Closing an energy window from both sides: 8 electrons in 8 orbitals of the cation C[C+]1CS1

The cation C₃H₅S⁺ (SMILES C[C+]1CS1, with its heavy atoms numbered from the left). Bond lengths in Å: C3–S 1.85; C2–S 1.64; C3–H8 1.08. We keep 8 electrons in 8 localized RHF/6-31G orbitals, and freeze the other 30. Filled in the mean field: 1 = σ(C2–S), 2 = σ(C3–H8), 3 = σ(C3–S), 4 = π(C2–S). Empty: 5 = π*(C2–S), 6 = σ*(C3–S), 7 = σ*(C2–S), 8 = σ*(C3–H8).

H = Σ h_pq E_pq + ½ Σ (pq|rs)(E_pq E_rs − δ_qr E_ps), where E_pq = a_p†a_q + b_p†b_q, and a and b annihilate up and down electrons. Our bounds are for this finite model, defined by these rounded integrals, with h_pq = h_qp, (pq|rs) = (qp|rs) = (rs|pq) and all others zero. Repulsion integrals under 15 were replaced by their mean field. All energies are in millihartree.
h11 = −3810, h22 = −3340, h33 = −3451, h44 = −3077, h55 = −2780, h66 = −2982, h77 = −2793, h88 = −2376, h12 = −4, h13 = −250, h16 = 106, h17 = 50, h23 = −90, h24 = −57, h25 = 9, h26 = −52, h28 = −265, h36 = −37, h37 = 25, h38 = −39, h45 = 5, h48 = −37, h58 = −42, h67 = 29, h68 = −37, h78 = 12
(11|11) = 638, (11|22) = 260, (11|33) = 380, (11|44) = 421, (11|55) = 461, (11|66) = 361, (11|77) = 541, (11|88) = 249, (22|22) = 695, (22|33) = 358, (22|44) = 240, (22|55) = 264, (22|66) = 411, (22|77) = 246, (22|88) = 638, (33|33) = 496, (33|44) = 365, (33|55) = 311, (33|66) = 463, (33|77) = 367, (33|88) = 340, (44|44) = 421, (44|55) = 358, (44|66) = 339, (44|77) = 402, (44|88) = 232, (55|55) = 507, (55|66) = 309, (55|77) = 438, (55|88) = 252, (66|66) = 487, (66|77) = 348, (66|88) = 392, (77|77) = 508, (77|88) = 237, (88|88) = 644
(13|13) = 22, (14|14) = 37, (15|15) = 24, (16|16) = 15, (17|17) = 128, (23|23) = 18, (26|26) = 28, (28|28) = 155, (34|34) = 17, (36|36) = 129, (37|37) = 15, (45|45) = 86, (47|47) = 21, (57|57) = 27, (68|68) = 21
(11|16) = −48, (11|17) = 58, (11|24) = 16, (11|25) = 15, (11|28) = 39, (11|36) = −37, (11|45) = 37, (22|13) = 32, (22|17) = 16, (22|24) = −25, (22|25) = −40, (22|36) = 126, (22|38) = 19, (22|45) = 19, (22|48) = 27, (22|58) = −21, (33|13) = 32, (33|17) = −39, (33|23) = 22, (33|26) = 26, (33|28) = 67, (33|37) = −25, (33|45) = −38, (44|16) = −18, (44|17) = −31, (44|28) = 26, (44|36) = −60, (44|45) = −42, (44|48) = −18, (55|16) = −26, (55|17) = 96, (55|24) = 17, (55|25) = 21, (55|28) = 37, (55|45) = 87, (66|13) = 32, (66|17) = −23, (66|23) = 16, (66|25) = −16, (66|26) = 16, (66|28) = 93, (66|36) = 63, (66|37) = −17, (66|45) = −22, (77|16) = −35, (77|17) = 43, (77|28) = 34, (77|36) = −47, (77|45) = 20, (88|13) = 30, (88|24) = −25, (88|25) = −34, (88|28) = −27, (88|36) = 117, (88|38) = 17, (88|45) = 16, (88|48) = 31, (88|58) = −18
(13|36) = 22, (14|57) = 25, (15|57) = 20, (17|36) = 42, (17|45) = 81, (17|67) = −17, (23|26) = 21, (23|68) = 15, (26|68) = 21, (28|36) = 44, (36|45) = 41

We want a narrow window on the energy E of the lowest singlet. Is the lower bound or the trial state more at fault? The variational 2-RDM (two-electron reduced density matrix) lower bound, or bootstrap, is a semidefinite program. Its unknowns are the one- and two-body moments (expectation values), and it minimizes ⟨H⟩ under conditions that the true state meets. The moments that it finds, the minimizer, need not be those of any state. They can be taken real, and averaged over spin rotations. We start with the sum rules ⟨N⟩ = 8, ⟨E_pq N⟩ = 8⟨E_pq⟩ and ⟨S²⟩ = 0, and with ⟨O†O⟩ ≥ 0 for every O that removes two electrons (the P condition), adds two (Q) or moves one (G). At each step we try further conditions, going on to larger ones, up to a limit, if none gains much. We shortlist them by their results, and from that list keep the cheapest that gains at least two thirds as much as the best. We then try some larger trial states, and take the smallest that would gain more than that condition did. As if full CI were out of reach, we allow at most 1499 coefficients.

For orbital 1, say, α1 = a1†a1, β1 = b1†b1, α1′ = 1 − α1, n1 = E11, m1 = 2 − n1, S1 is its spin, and z1, s1 and d1 project on zero, single and double occupation. A configuration lists the number of electrons in each orbital. The upper bound comes from a cheap configuration-interaction (CI) trial state, here CI in the configurations 22220000, 12211010, 22020200, 20220002, 22202000, 02220020 and 22111100, at −17261.811. Its main configurations, with their weights rounded down, are 22220000 95.7%, 22020200 1.3%, 12211010 0.92%, 20220002 0.68%, 22202000 0.62%, 02220020 0.37%. We start from the minimizer's likeliest configuration, and add others, now and later, in order of their gains in perturbation theory. Numbers are computed in floating point unless they are called proved. Proved bounds are rounded outwards. Unproved energies and gains can be off by 1 in their last digit, as we round them so that they add up. Working uses the printed numbers, an expectation value given without working uses the unrounded moments, and a 0 may be a small number rounded.

Step 1. P, Q and G give −17283.297, which leaves a gap of 21.486. We show a few of the moments, rounded, in units of 10⁻⁴. We mostly pick ones that differ a lot from the trial state's, or that a test below depends on.
moment | meaning | trial state | minimizer
m4 | holes in π(C2–S) | 247 | 668
n5 | electrons in π*(C2–S) | 247 | 665
z3 | σ(C3–S) empty | 134 | 176
m2n6 | holes in σ(C3–H8) times electrons in σ*(C3–S) | 0 | 209
m2n8 | holes in σ(C3–H8) times electrons in σ*(C3–H8) | 275 | 368
S3·S4 | spin correlation of σ(C3–S) and π(C2–S) | 1 | 36
E82E63 | electrons from σ(C3–H8) to σ*(C3–H8) and from σ(C3–S) to σ*(C3–S) | 0 | −970
Against the trial state, the minimizer changes the terms of H that move no electrons by +39.70. Among the others, it saves most on moving two electrons from σ(C3–H8) and σ(C3–S) to σ*(C3–S) and σ*(C3–H8) (−8.53), then a pair from π(C2–S) to π*(C2–S) (−7.61), then an electron from π(C2–S) to π*(C2–S) (−7.16).
With K = n5 + n6 + n7 + n8 electrons excited, ⟨K(K − 1)⟩/⟨K⟩ would be 1 for double excitations alone. It is 1.00 in the trial state and 2.02 in the minimizer, whose excitations come in larger bunches.

Erdahl's T1 condition is ⟨O†O + OO†⟩ ≥ 0 for any sum O of products of three annihilators. The three-body terms cancel. T2 is like T1, but for products of a creator followed by two annihilators. The negative eigenvalues of the whole T1 matrix, over spin orbitals, add up to −3040 in those units, with most weight on products of the orbitals 268 (5%), 346 (5%), 456 (4%) and 258 (4%). Those of T2 add up to −13771, led by 3†28 (2%), 6†36 (1%), 5†45 (1%) and 2†26 (1%).

To find the numbered tests, we scan thousands of simple inequalities at the minimizer, and pick a few that it breaks, favouring short ones with a large estimated gain.

(1) The spin of π(C2–S) can couple to σ(C3–S) only while that holds one electron, and S3·S4 is −¾ in a singlet and ¼ in a triplet. So S3·S4 ≤ ¼ s3.
⟨¼ s3 − S3·S4⟩ = ¼(92) − 36 = −13, which is impossible. The trial state gives 6.7.

(2) An odd number of electrons in σ(C3–H8), σ*(C3–S) and σ*(C3–H8) leaves a net spin. With Y = m2 − n6 − n8 + 1 and T = S2 − S6 + S8, Y + 2Tz is odd, so its square is at least 1, and averaging over rotations gives 3Y² + 4T² ≥ 3.
⟨Y²⟩ = ⟨1 + 3 m2 − n6 − n8 + 2 z2 + 2 d6 + 2 d8 − 2 m2n6 − 2 m2n8 + 2 n6n8⟩ = 10000 + 3(204) − 447 − 203 + 2(93) + 2(187) + 2(85) − 2(209) − 2(368) + 2(137) = 9812
⟨T²⟩ = ⟨¾ s2 + ¾ s6 + ¾ s8 − 2 S2·S6 + 2 S2·S8 − 2 S6·S8⟩ = ¾(18) + ¾(73) + ¾(33) − 2(4) + 2(−13) − 2(−5) = 69
⟨3Y² + 4T² − 3⟩ = 3(9812) + 4(69) − 30000 = −288, which is impossible. The trial state gives 0.

Braces limit O to some orbitals. Three sets in braces give the orbitals for each of O's three factors. Doublet or quartet limits O to that spin. We can ask that a few orbitals have a positive reduced density matrix, with only the electron numbers and spins that the other orbitals can complete. Its higher moments are new unknowns, shared with any other condition on those orbitals.
A condition's cost is its number of Lagrange multipliers: one for an equation or inequality, and r(r + 1)/2 for each spin block with r rows, which makes 6304 for P, Q and G. Its least eigenvalue is that of its matrix at the current minimizer, in the moments' units, with a row for each distinct product of operators. Its gain is the rise in the bound when we add it and solve again. A density matrix has a row for each allowed state. Higher moments are chosen to make the least eigenvalue as large as possible, even where kept conditions share them.
To search for good orbitals for a type of condition, we estimate the gains of many choices, solve with up to three of the most promising, and list the best. Other candidates may just take the orbitals of a numbered test. In all we solve with 11 conditions, and list 7.
condition | cost | least eigenvalue | gain
(2) alone | 1 | – | 0.093
density matrix of {3,4} | 15 | −6.8 | 0.011
T2 on {2,4} | 39 | −6.9 | 0.004
(1) for every choice of orbitals | 56 | – | 0.022
doublet T1 on {2,3}{2,6,8}{3,6,8} | 171 | −26 | 0.571
quartet T1 on {2,3,4,5,6,8} | 210 | −30 | 0.417
T2 on {2,5,6}†{2,3}{3,6,8} | 681 | −30 | 0.492
We keep doublet T1 on {2,3}{2,6,8}{3,6,8}, and the gap falls to 20.915.

We can also lower the upper bound. The trial state has 9 coefficients, one for each spin-adapted configuration, and we try some with more.
trial state | coefficients | fall in energy
the same CI with 21120101, 22211000, 12120110, 12202010, 12011210, 22102100, 02202020 and 20220200 added | 20 | 10.369
multireference CISD (up to two electrons moved from 22220000 or 22020200) | 261 | 12.889
multireference CISD (up to two electrons moved from 22220000, 22020200 or 12211010) | 606 | 14.853
CISDTQ (up to four electrons moved from 22220000) | 1195 | 15.776
We move to the same CI with 21120101, 22211000, 12120110, 12202010, 12011210, 22102100, 02202020 and 20220200 added, at −17272.180, and the gap falls to 10.546.

Step 2.
moment | meaning | trial state | minimizer
d6 | σ*(C3–S) doubly occupied | 126 | 183
m4 | holes in π(C2–S) | 460 | 668
n5 | electrons in π*(C2–S) | 460 | 667
m4n6 | holes in π(C2–S) times electrons in σ*(C3–S) | 42 | 275
E63² | a pair from σ(C3–S) to σ*(C3–S) | −2169 | −2475
⟨K(K − 1)⟩/⟨K⟩ is 1.92, against 0.97 in the trial state.

The negative eigenvalues of T1 add up to −2598, led by 456 (6%), 346 (5%), 238 (5%) and 258 (4%). Those of T2 add up to −11999, led by 3†45 (1%), 6†36 (1%), 4†45 (1%) and 5†45 (1%).

(3) An odd number of electrons in σ(C3–S), π(C2–S) and σ*(C3–S) leaves a net spin. With Y = m3 + m4 − n6 − 1 and T = S3 − S4 + S6, Y + 2Tz is odd, so 3Y² + 4T² ≥ 3.
⟨Y²⟩ = ⟨1 − m3 − m4 + 3 n6 + 2 z3 + 2 z4 + 2 d6 + 2 m3m4 − 2 m3n6 − 2 m4n6⟩ = 10000 − 440 − 668 + 3(442) + 2(174) + 2(184) + 2(183) + 2(200) − 2(772) − 2(275) = 9606
⟨T²⟩ = ⟨¾ s3 + ¾ s4 + ¾ s6 − 2 S3·S4 + 2 S3·S6 − 2 S4·S6⟩ = ¾(91) + ¾(301) + ¾(77) − 2(31) + 2(−55) − 2(−28) ≈ 236
⟨3Y² + 4T² − 3⟩ = 3(9606) + 4(236) − 30000 = −238, which is impossible. The trial state gives 60. Mixing in 238/298 ≈ 80% of the trial state would repair it, so alone it can close at most that much of the gap.

(4) W = S3·S6 − S5·S6 vanishes unless σ*(C3–S) has an unpaired electron. If only orbital 3 has one too, W ≥ −¾, and if only 5 has, W ≥ −¼. If both have, W is 0 in the quartet and ±½√3 in the doublets. So, rounding down, W ≥ −⅞ s6.
⟨⅞ s6 + S3·S6 − S5·S6⟩ = ⅞(77) + (−55) − 34 ≈ −21.6, which is impossible. The trial state gives 7.5.

Three-positivity is ⟨O†O⟩ ≥ 0 for every O with terms of degree one and three, with the three-body moments as new unknowns.
We solve with 13 conditions, and list 9.
condition | cost | least eigenvalue | gain
(3) alone | 1 | – | 0.029
density matrix of {3,5,6} | 105 | −2.0 | 0.050
(3) for every choice of orbitals | 168 | – | 0.029
(4) for every choice of orbitals | 336 | – | 0.026
T2 on {1,4,7} | 423 | −11 | 0.088
T2 on {2,5,6}†{2,3}{3,6,8} | 681 | −24 | 0.209
three-positivity on {2,4,8} | 1094 | −21 | 0.209
doublet T1 on {1,7}{1,3,4,5}{2,3,4,5,7} | 1128 | −35 | 0.915
quartet T2 on {1,2,4,5,7}†{1,4,5,7}{3,4,5,7} | 1275 | −32 | 0.826
We keep doublet T1 on {1,7}{1,3,4,5}{2,3,4,5,7}, and the gap falls to 9.631.

trial state | coefficients | fall in energy
the same CI with 20020202 and 22200020 added | 22 | 0.658
the same CI with 20020202, 22200020, 02222000, 12220010, 12120200, 22111010, 10211012 and 22002200 added | 30 | 2.407
multireference CISD (up to two electrons moved from 22220000 or 22020200) | 261 | 2.520
CISDT (up to three electrons moved from 22220000) | 569 | 2.143
We move to the same CI with 20020202, 22200020, 02222000, 12220010, 12120200, 22111010, 10211012 and 22002200 added, at −17274.587, and the gap falls to 7.224.

Step 3.
moment | meaning | trial state | minimizer
m4 | holes in π(C2–S) | 497 | 661
n5 | electrons in π*(C2–S) | 496 | 653
z4 | π(C2–S) empty | 124 | 174
m2n5 | holes in σ(C3–H8) times electrons in π*(C2–S) | 2 | 148
E54² | a pair from π(C2–S) to π*(C2–S) | −2109 | −2418
Against the trial state, the minimizer changes the terms of H that move no electrons by +20.00. Among the others, it saves most on moving a pair from π(C2–S) to π*(C2–S) (−2.66), then two electrons from σ(C3–S) and π(C2–S) to π*(C2–S) and σ*(C3–S) (−2.39), then a pair from σ(C3–S) to σ*(C3–S) (−2.38).
⟨K(K − 1)⟩/⟨K⟩ is 1.69, against 0.99 in the trial state.

The negative eigenvalues of T1 add up to −1850, led by 238 (7%), 456 (5%), 258 (5%) and 346 (4%). Those of T2 add up to −8033, led by 6†28 (2%), 6†36 (2%), 5†45 (2%) and 4†28 (2%).

(5) This tests the amplitude for moving an electron from π(C2–S) to σ*(C3–H8) with the T1 operators u = a2b5a8, v = a2a4b5 and w = a4b5a8, writing (u,v) for ⟨u†v + vu†⟩.
(u,u) = ⟨α2β5α8 + α2′β5′α8′⟩ = ⟨½ m2 − ¼ m2n5 − ¼ m2n8 + ¼ n5n8 − ⅓ S2·S5 + ⅓ S2·S8 − ⅓ S5·S8⟩ = ½(199) − ¼(148) − ¼(352) + ¼(112) − ⅓(−9) + ⅓(−15) − ⅓(9) = −2.5, which is already impossible
(v,v) = ⟨α2α4β5 + α2′α4′β5′⟩ = ⟨½ n5 + ¼ m2m4 − ¼ m2n5 − ¼ m4n5 + ⅓ S2·S4 − ⅓ S2·S5 − ⅓ S4·S5⟩ = ½(653) + ¼(117) − ¼(148) − ¼(972) + ⅓(4) − ⅓(−9) − ⅓(−231) ≈ 157
(w,w) = ⟨α4β5α8 + α4′β5′α8′⟩ = ⟨½ m4 − ¼ m4n5 − ¼ m4n8 + ¼ n5n8 − ⅓ S4·S5 + ⅓ S4·S8 − ⅓ S5·S8⟩ = ½(661) − ¼(972) − ¼(102) + ¼(112) − ⅓(−231) + ⅓(−14) − ⅓(9) ≈ 159
(u,v) = ⟨a8†a4α2′ − a8†a4β5⟩ = ⟨⅙ E84m2 − ⅓ E84n5 + ⅙ E82E24 − ⅙ E54E85⟩ = ⅙(15) − ⅓(−62) + ⅙(3) − ⅙(−53) = 32.5
(u,w) = ⟨−a4†a2 + a4†a2β5 + a4†a2α8⟩ = ⟨−½ E42 + ⅓ E42n5 + ⅙ E42n8 + ⅙ E52E45 − ⅙ E82E48⟩ = −½(45) + ⅓(7) + ⅙(31) + ⅙(−43) − ⅙(−9) ≈ −20.7
(v,w) = ⟨−a8†a2α4′ + a8†a2β5⟩ = ⟨−⅙ E82m4 + ⅓ E82n5 − ⅙ E84E42 + ⅙ E52E85⟩ = −⅙(3) + ⅓(2) − ⅙(−32) + ⅙(32) ≈ 10.8
For O = 6u − v + w, (O,O) = 36(−2.5) + 157 + 159 − 12(32.5) + 12(−20.7) − 2(10.8) = −434, which is impossible. The trial state gives 342.

(6) An odd number of electrons in σ(C3–H8), π*(C2–S) and σ*(C3–H8) leaves a net spin. With Y = m2 − n5 − n8 + 1 and T = S2 + 2 S4 + S5 + S8, Y + 2Tz is odd, so 3Y² + 4T² ≥ 3.
⟨Y²⟩ = ⟨1 + 3 m2 − n5 − n8 + 2 z2 + 2 d5 + 2 d8 − 2 m2n5 − 2 m2n8 + 2 n5n8⟩ = 9636
⟨T²⟩ = ⟨¾ s2 + 3 s4 + ¾ s5 + ¾ s8 + 4 S2·S4 + 2 S2·S5 + 2 S2·S8 + 4 S4·S5 + 4 S4·S8 + 2 S5·S8⟩ = 227
⟨3Y² + 4T² − 3⟩ = 3(9636) + 4(227) − 30000 = −184, which is impossible. The trial state gives 71. So alone it can close at most 184/255 ≈ 72% of the gap.

We solve with 10 conditions, and list 7.
condition | cost | least eigenvalue | gain
(6) alone | 1 | – | 0.020
T1 on {5}{2,4}{4,8} | 34 | −22 | 0.077
T2 on {2,4,8} | 423 | −14 | 0.120
density matrix of {2,4,5,8} | 945 | −0.66 | 0.499
doublet T1 on {2,3,5}{2,6,8}{2,3,4,5,8} | 1275 | −29 | 0.450
quartet T2 on {1,2,4,5,7}†{1,4,5,7}{3,4,5,7} | 1275 | −14 | 0.232
quartet T2 on {2,3,4,5,6,8}†{2,5,6,8}{3,5,6,8} | 1830 | −30 | 0.646
We keep the density matrix of {2,4,5,8}, and the gap falls to 6.725.

trial state | coefficients | fall in energy
the same CI with 02111120 and 20202002 added | 33 | 0.402
the same CI with 02111120, 20202002, 02020220, 22201001, 12102110, 20211002, 22020020 and 22210001 added | 40 | 1.294
CI with no singly occupied orbital (DOCI) | 70 | −26.884
CISD (up to two electrons moved from 22220000) | 153 | −1.610
We move to the same CI with 02111120, 20202002, 02020220, 22201001, 12102110, 20211002, 22020020 and 22210001 added, at −17275.881, and the gap falls to 5.431.

Step 4.
moment | meaning | trial state | minimizer
d6 | σ*(C3–S) doubly occupied | 142 | 176
m1m2 | holes in σ(C2–S) times holes in σ(C3–H8) | 2 | 133
n5n6 | electrons in π*(C2–S) times electrons in σ*(C3–S) | 50 | 218
S4·S6 | spin correlation of π(C2–S) and σ*(C3–S) | −1 | −32
E63² | a pair from σ(C3–S) to σ*(C3–S) | −2304 | −2461
⟨K(K − 1)⟩/⟨K⟩ is 1.57, against 0.99 in the trial state.

The negative eigenvalues of T1 add up to −1422, led by 238 (6%), 346 (5%), 268 (4%) and 136 (4%). Those of T2 add up to −6313, led by 6†36 (2%), 6†28 (2%), 3†36 (2%) and 5†45 (2%).

(7) The spin of σ*(C3–S) can't pair fully with σ(C3–S) and π(C2–S) at once. They have spin j ≤ 1, and its product with a spin ½ is at least −(j + 1)/2. So S6·(S3 + S4) ≥ −s6.
⟨s6 + S3·S6 + S4·S6⟩ = 83 + (−59) + (−32) = −8, which is impossible. The trial state gives 16.2. So alone it can close at most 8/24.2 ≈ 33% of the gap.

We solve with 11 conditions, and list 7.
condition | cost | least eigenvalue | gain
(7) alone | 1 | – | 0.004
density matrix of {3,4,6} | 105 | −1.2 | 0.018
T2 on {2,3,8} | 423 | −7.9 | 0.047
quartet T2 on {1,2,3,6,7}†{1,6,7}{3,6,7} | 465 | −14 | 0.219
quartet T2 on {2,3,4,5,6,8}†{2,5,6,8}{3,5,6,8} | 1830 | −20 | 0.385
T2 on {3,4,5,6}†{3,6,7}{1,3,6,7} | 2130 | −28 | 0.150
doublet T1 on {2,3,4}{4,6,8}{2,3,5,6,7} | 2211 | −22 | 0.181
We keep quartet T2 on {2,3,4,5,6,8}†{2,5,6,8}{3,5,6,8}, and the gap falls to 5.046.

trial state | coefficients | fall in energy
the same CI with 12120020, 12211100, 02220200 and 00220022 added | 45 | 0.430
CI with a fixed number of electrons in each group of orbitals (2 in {1,7}, 2 in {2,8}, 2 in {3,6}, 2 in {4,5}) | 150 | −1.228
multireference CISD (up to two electrons moved from 22220000, 22020200 or 22202000) | 366 | 0.621
CI with at most two singly occupied orbitals | 630 | −24.721
We move to the same CI with 12120020, 12211100, 02220200 and 00220022 added, at −17276.311, and the gap falls to 4.616.

Step 5.
moment | meaning | trial state | minimizer
m1m2 | holes in σ(C2–S) times holes in σ(C3–H8) | 3 | 135
m1n8 | holes in σ(C2–S) times electrons in σ*(C3–H8) | 3 | 113
m3n6 | holes in σ(C3–S) times electrons in σ*(C3–S) | 620 | 735
E76 | an electron from σ*(C3–S) to σ*(C2–S) | −26 | −76
E71E54 | electrons from σ(C2–S) to σ*(C2–S) and from π(C2–S) to π*(C2–S) | −2176 | −2293
Against the trial state, the minimizer changes the terms of H that move no electrons by +13.58. Among the others, it saves most on moving two electrons from σ(C2–S) and π(C2–S) to π*(C2–S) and σ*(C2–S) (−1.90), then a pair from σ(C3–S) to σ*(C3–S) (−1.88), then two electrons from σ(C3–S) and π(C2–S) to π*(C2–S) and σ*(C3–S) (−1.52).
⟨K(K − 1)⟩/⟨K⟩ is 1.46, against 0.99 in the trial state.

The negative eigenvalues of T1 add up to −1037, led by 136 (5%), 147 (4%), 247 (4%) and 236 (4%). Those of T2 add up to −4518, led by 6†36 (2%), 3†36 (2%), 5†45 (2%) and 4†45 (2%).

(8) This tests the amplitude for moving an electron from σ*(C3–S) to σ*(C2–S) with the T1 operators u = a1a3a6 and v = a1a3a7.
(u,u) = ⟨α1α3α6 + α1′α3′α6′⟩ = ⟨½ n6 + ¼ m1m3 − ¼ m1n6 − ¼ m3n6 + ⅓ S1·S3 + ⅓ S1·S6 + ⅓ S3·S6⟩ = ½(430) + ¼(75) − ¼(111) − ¼(735) + ⅓(−13) + ⅓(8) + ⅓(−60) ≈ 0.6
(v,v) = ⟨α1α3α7 + α1′α3′α7′⟩ = ⟨½ n7 + ¼ m1m3 − ¼ m1n7 − ¼ m3n7 + ⅓ S1·S3 + ⅓ S1·S7 + ⅓ S3·S7⟩ = ½(275) + ¼(75) − ¼(350) − ¼(99) + ⅓(−13) + ⅓(−117) + ⅓(0) ≈ 0.7
(u,v) = ⟨a7†a6 − a7†a6α1′ − a7†a6α3′⟩ = ⟨½ E76 − ⅙ E76m1 − ⅙ E76m3 − ⅙ E71E16 − ⅙ E73E36⟩ = ½(−76) − ⅙(−29) − ⅙(−60) − ⅙(−44) − ⅙(−47) = −8
For O = u + v, (O,O) = 0.6 + 0.7 + 2(−8) = −14.7, which is impossible. The trial state gives 5.5.

We solve with 8 conditions, and list 6.
condition | cost | least eigenvalue | gain
quartet T2 on {1,2,3,6,7}†{1,6,7}{3,6,7} | 465 | −13 | 0.246
density matrix of {1,3,6,7} | 945 | −0.40 | 0.351
three-positivity on {1,3,6} | 1094 | −4.2 | 0.062
quartet T1 | 1596 | −15 | 0.264
doublet T1 on {1,3,5,7}{1,3,4,5,6}{1,4,5,6,7} | 2346 | −18 | 0.419
T2 on {1,3,6,7}†{1,3,5}{3,6,7} | 2874 | −10 | 0.205
We keep the density matrix of {1,3,6,7}, and the gap falls to 4.265.

trial state | coefficients | fall in energy
the same CI with 20111102 and 11111111 added | 61 | 0.150
the same CI with 20111102, 11111111, 21120200 and 12002210 added | 63 | 0.282
the same CI with 20111102, 11111111, 21120200, 12002210, 21102101, 21210002, 22120100 and 12020210 added | 68 | 0.472
CISDTQ (up to four electrons moved from 22220000) | 1195 | 1.276
We move to the same CI with 20111102, 11111111, 21120200, 12002210, 21102101, 21210002, 22120100 and 12020210 added, at −17276.783, and the gap falls to 3.793.

Step 6.
moment | meaning | trial state | minimizer
m1m2 | holes in σ(C2–S) times holes in σ(C3–H8) | 3 | 132
m1n8 | holes in σ(C2–S) times electrons in σ*(C3–H8) | 3 | 124
m4n5 | holes in π(C2–S) times electrons in π*(C2–S) | 816 | 949
S4·S5 | spin correlation of π(C2–S) and π*(C2–S) | −205 | −227
E71E54 | electrons from σ(C2–S) to σ*(C2–S) and from π(C2–S) to π*(C2–S) | −2183 | −2280
⟨K(K − 1)⟩/⟨K⟩ is 1.40, against 1.00 in the trial state.

The negative eigenvalues of T1 add up to −880, led by 158 (5%), 147 (5%), 247 (5%) and 238 (5%). Those of T2 add up to −3992, led by 5†45 (2%), 4†45 (2%), 6†36 (2%) and 8†47 (2%).

(9) This tests the amplitude for moving an electron from π*(C2–S) to σ*(C3–H8) with the T1 operators u = a4a5b7, v = a1a5b5 and w = a4b7a8.
(u,u) = ⟨α4α5β7 + α4′α5′β7′⟩ = ⟨½ m4 − ¼ m4n5 − ¼ m4n7 + ¼ n5n7 + ⅓ S4·S5 − ⅓ S4·S7 − ⅓ S5·S7⟩ = 5
(v,v) = ⟨α1α5β5 + α1′α5′β5′⟩ = ⟨½ m1 + d5 − ½ m1n5⟩ = 204
(w,w) = ⟨α4β7α8 + α4′β7′α8′⟩ = ⟨½ m4 − ¼ m4n7 − ¼ m4n8 + ¼ n7n8 − ⅓ S4·S7 + ⅓ S4·S8 − ⅓ S7·S8⟩ = 286
(u,v) = ⟨a4†b7†b5a1⟩ = ⟨⅓ E41E75 + ⅙ E71E45⟩ = −20
(u,w) = ⟨a8†a5α4′ − a8†a5β7⟩ = ⟨⅙ E85m4 − ⅓ E85n7 + ⅙ E84E45 − ⅙ E75E87⟩ = 39
(v,w) = 0
For O = 9u + v − w, (O,O) = 81(5) + 204 + 286 + 18(−20) − 18(39) − 2(0) = −167, which is impossible. The trial state gives 135.

We solve with 10 conditions, and list 6.
condition | cost | least eigenvalue | gain
T1 on {1,4}{5,7}{5,8} | 126 | −5.0 | 0.018
T2 on {4,5,6} | 423 | −3.9 | 0.012
doublet T1 on {1,6,7}{2,4,5}{1,3,6,7} | 1035 | −16 | 0.120
three-positivity on {4,5,6} | 1094 | −4.2 | 0.012
doublet T1 on {1,3,5,7}{1,3,4,5,6}{1,4,5,6,7} | 2346 | −13 | 0.203
quartet T2 on {1,3,4,5,6,7}†{4,5,7}{1,3,5,6,7,8} | 4095 | −15 | 0.276
We keep doublet T1 on {1,3,5,7}{1,3,4,5,6}{1,4,5,6,7}, and the gap falls to 3.590.

trial state | coefficients | fall in energy
the same CI with 22020110 and 12210011 added | 71 | 0.086
the same CI with 22020110, 12210011, 12220100 and 21020201 added | 73 | 0.153
the same CI with 22020110, 12210011, 12220100, 21020201, 22102010, 20221001, 21111101 and 21211001 added | 82 | 0.273
CISDTQ (up to four electrons moved from 22220000) | 1195 | 0.804
We move to the same CI with 22020110, 12210011, 12220100, 21020201, 22102010, 20221001, 21111101 and 21211001 added, at −17277.056, and the gap falls to 3.317.

We stop here, at our limit of six steps.

T2′ extends T2 by letting each of its two squares add its own single annihilators, on any of the same orbitals, to O.
These six additions cost 7365. Leaving out each addition in turn would lose 0.018, 0.061, 0.195, 0.361, 0.135 and 0.203. For comparison, with the last trial state, P, Q and G would leave 2.907 with all of T1 at a cost of 15792, or 0.971 with all of T2′ at a cost of 164856.

For the conditions that we kept, the Lagrange multipliers write H as a constant plus terms with nonnegative expectation values (a sum-of-squares certificate, too long to print). Rounding them and the trial state, checking in exact arithmetic and rounding the result outwards proves −17280.374 ≤ E ≤ −17277.055.
Evaluating the certificate in the trial state shows where the remaining gap is, rounded so as to add up: 0.212 in P, 0.259 in Q, 1.821 in G, 0.039 in doublet T1 on {2,3}{2,6,8}{3,6,8}, 0.147 in doublet T1 on {1,7}{1,3,4,5}{2,3,4,5,7}, 0.148 in the density matrix of {2,4,5,8}, 0.314 in quartet T2 on {2,3,4,5,6,8}†{2,5,6,8}{3,5,6,8}, 0.096 in the density matrix of {1,3,6,7} and 0.281 in doublet T1 on {1,3,5,7}{1,3,4,5,6}{1,4,5,6,7}. Full CI, which is affordable here, gives −17277.755, so 0.699 of the gap is the trial state's own error.